Glauber dynamics of the hard-core gas on the honeycomb lattice with a site on every edge

Every site of the honeycomb lattice with a site on every edge (each corner site has 3 neighbours; each edge site has 2 neighbours) has a particle (●) or none (○). A configuration's weight has a factor 0 per bond with both ends occupied and 1/5 per particle on corner sites. At rate 1 each site is redrawn given the rest. Bound the generator's least nonzero decay rate Δ, for all large periodic systems whose sides are multiples of 6 cells.

All bounds and ranges are rounded outwards (lower limits down, upper ones up). The percentage width comes from the printed bounds.

Dobrushin's bound. A one-site difference between two coupled copies heals at rate 1. It spreads to a neighbour no faster than its influence, the total variation by which it changes that neighbour's law. So Δ ≥ 1 − Σ influence. Throughout, outside neighbours are treated as independent, even if shared or adjacent, which only adds cases. A site's law, as one neighbour (the partner) changes, with one row for each value of its odds:
other neighbours | odds ●:○ without the partner | P(●) if the partner is ●, ○ | influence
corner site:
●● | 0:1 | 0, 0 | 0
○○ | 1:5 | 0, 1/6 | 1/6
edge site:
● | 0:1 | 0, 0 | 0
○ | 1:1 | 0, 1/2 | 1/2
Here weighting corner and edge sites 15:7 multiplies each term by the neighbour's weight over the site's, and 1 − max((7/5)·1/2, (30/7)·1/6) gives Δ ≥ 2/7.

Pairs. Minus the generator is a sum H of projectors hₓ = 1 − (conditional average over site x), which commute unless adjacent, so H² ≥ H + Σ{h,h′} over bonds. Also {h,h′} ≥ −c(th + h′/t) for any t > 0, with c the two sites' maximal correlation given the rest. The largest distinct values:
their odds without each other | joint weights | c²
1:5, 1:1 | [[0,1], [5,5]] | 5²/(1·10·5·6) = 1/12
So c ≤ 0.2887. Then weighting corner and edge sites 5:4 multiplies each term by the neighbour's weight over the site's, and 1 − max((12/5)·0.2887, (5/2)·0.2887) gives Δ ≥ 0.278.

Clusters. A semidefinite program shares the products in H² among the bonds and the connected sets of k sites, so that each set's Σb{h,h′} + Σah is ≥ 0 for every boundary. Then Δ ≥ 1 − Σa, summed over the sets that contain a site.
k | shapes | boundary cases | Δ ≥ (each a constant) | Δ ≥ (each a depends on the neighbours) | unknowns in the latter | seconds
2 | 1 | 3 | 0.292 | 0.292 | 2 | 0.01
3 | 2 | 11 | 0.471 | 0.471 | 10 | 0.03
4 | 2 | 15 | 0.556 | 0.556 | 16 | 0.06
5 | 3 | 25 | 0.571 | 0.571 | 31 | 0.2
Without the positive products of non-neighbours, k = 5 gives 0.359.

Upper bound. Δ ≤ ⟨H²⟩/⟨H⟩ for any test function. Take Σεₓuₓ, with u = 1, 0 on ●, ○ and ε alternating in sign, of size 4:1 on corner and edge sites. With dₓ = hₓuₓ, the ratio is 1 + 2Σ_bonds Re(ε*ε′)⟨dd′⟩/Σ_sites |ε|²⟨d²⟩. Each average lies between its extremes over all boundary conditions of a surrounding patch:
patch | ⟨d²⟩ corner | ⟨d²⟩ edge | ⟨dd′⟩ | Δ ≤
5 sites (0.01 s) | 0.0203 to 0.082 | 0.204 to 0.244 | 0.0092 to 0.0379 | 0.869
10 sites (0.03 s) | 0.0208 to 0.0262 | 0.229 to 0.238 | 0.0096 to 0.0118 | 0.704
14 sites (0.05 s) | 0.0218 to 0.0253 | 0.235 to 0.238 | 0.01 to 0.0118 | 0.685
20 sites (1 s) | 0.0218 to 0.0221 | 0.235 to 0.238 | 0.0103 to 0.0114 | 0.653
Per cell, the last is 1 + (−48·0.0103)/(32·0.0221 + 3·0.238). So 0.571 ≤ Δ ≤ 0.653, a width of 13% of the upper bound.